Three electrons in a box, in one dimension

Three electrons (ħ = m = 1) move in the continuum between hard walls at x = ±5. They have the softened Coulomb repulsion w(r) = 2/√(r² + 0.25). E is the lowest doublet, and E′ the lowest quartet.

Bounds, including those on w, one-electron levels and Onsager's cost, are rounded outwards (lower ones down, upper ones up). Gaps come from the printed numbers.

The lowest one-electron levels are:
orbital | free wavenumber | energy | certified at least
1 | (1/10)π | 0.049 | 0.049
2 | (1/5)π | 0.197 | 0.197
3 | (3/10)π | 0.444 | 0.444
4 | (2/5)π | 0.790 | 0.789
5 | (1/2)π | 1.234 | 1.233
Dropping w gives E ≥ 2 × 0.049 + 0.197 = 0.295, and w ≥ w(10) ≥ 0.199 for each of three pairs raises that to 0.892.

Onsager: w is positive definite, so the three electrons with countercharges 0.6, 0.7 and 0.6 at −3.25, 0 and 3.25 have energy ≥ 0, self-terms included. In place of their repulsion, v gains 0.6w(|x + 3.25|) + 0.7w(|x|) + 0.6w(|x − 3.25|), at a cost of ½(3 + 0.6² + 0.7² + 0.6²)w(0) + 0.84w(3.25) + 0.36w(6.5) ≤ 9.042. The new levels give E ≥ 2 × 2.231 + 2.295 − 9.042 = −2.285, worse than dropping w.

A preliminary trial state gives E ≤ 2.5. Bazley's inequality w ≥ P[P(w + c)⁻¹P]⁻¹P − c holds for any projection P and shift c > 0. If P keeps the orbital products with energy under the cutoff 2.5 + 3c, all others stay at or above 2.5, and a finite matrix gives the bound. Projected singly, the pairs in the orbitals (1,1,2), even or odd under exchange, would trade means for harmonic means:
pair | number | ⟨w⟩ | 1/⟨1/(w + 0.05)⟩ − 0.05
(1,1) even | 1 | 1.474 | 0.939
(1,2) odd | 1.5 | 1.181 − 0.557 ≈ 0.624 | 0.524
(1,2) even | 0.5 | 1.181 + 0.557 ≈ 1.738 | 1.191
First order is about 0.295 + 1.474 + 1.5 × 0.624 + 0.5 × 1.738 ≈ 3.574. The cutoff 2.65 keeps 47 doublets and gives 2.493. The best trial state's main configurations in the first eight orbitals have these uncertified weights.
orbitals | energy | in that matrix's lowest state | in the best trial state
(1,1,2) | 2 × 0.049 + 0.197 = 0.295 | 0.3578 | 0.3588
(1,2,3) | 0.049 + 0.197 + 0.444 = 0.690 | 0.2249 | 0.2269
(2,3,3) | 0.197 + 2 × 0.444 = 1.085 | 0.1288 | 0.1278
(1,1,4) | 2 × 0.049 + 0.789 = 0.887 | 0.0991 | 0.0971
(1,3,4) | 0.049 + 0.444 + 0.789 = 1.282 | 0.0809 | 0.0778
(1,2,5) | 0.049 + 0.197 + 1.233 = 1.479 | 0.0397 | 0.0399
(3,3,4) | 2 × 0.444 + 0.789 = 1.677 | 0.0309 | 0.0329
all others | – | 0.0379 | 0.0388

Rayleigh–Ritz gives upper bounds, and gaps are relative to w's effect, 2.20.
c | cutoff | states | lower | upper | gap | time
0.05 | 2.65 | 47 | 2.4936 | 2.4991 | 0.25% | 40 ms
0.7 | 4.6 | 122 | 2.49627 | 2.49705 | 0.035% | 50 ms
2 | 8.5 | 327 | 2.49665 | 2.49681 | 0.0073% | 0.10 s
5 | 17.5 | 1030 | 2.496743 | 2.496763 | 0.00091% | 0.68 s
At the fixed cutoff 8.5, c = 0.1 gives 2.49648, c = 1 gives 2.49659, c = 2 gives 2.49665 and c = 2.2 gives only the omitted states' 8.5 − 3 × 2.2 = 1.9. Altogether 2.496743 ≤ E ≤ 2.496763.

The same method encloses the other state.
state | bound without w | main orbitals and weight | lower | upper | minus E
lowest quartet | 0.690 | (1,2,3), 80% | 2.5190825 | 2.5190861 | [0.0223195, 0.0223431]

Other repulsions give:
w | E | E′ − E
0.2/√(r² + 0.25) | [0.60488, 0.60499] | [0.28954, 0.28966]
0.5/√(r² + 0.25) | [1.00759, 1.00789] | [0.18033, 0.18064]
1/√(r² + 0.25) | [1.56898, 1.56924] | [0.08378, 0.08406]
3/√(r² + 0.25) | [3.32317, 3.32320] | [0.00742, 0.00748]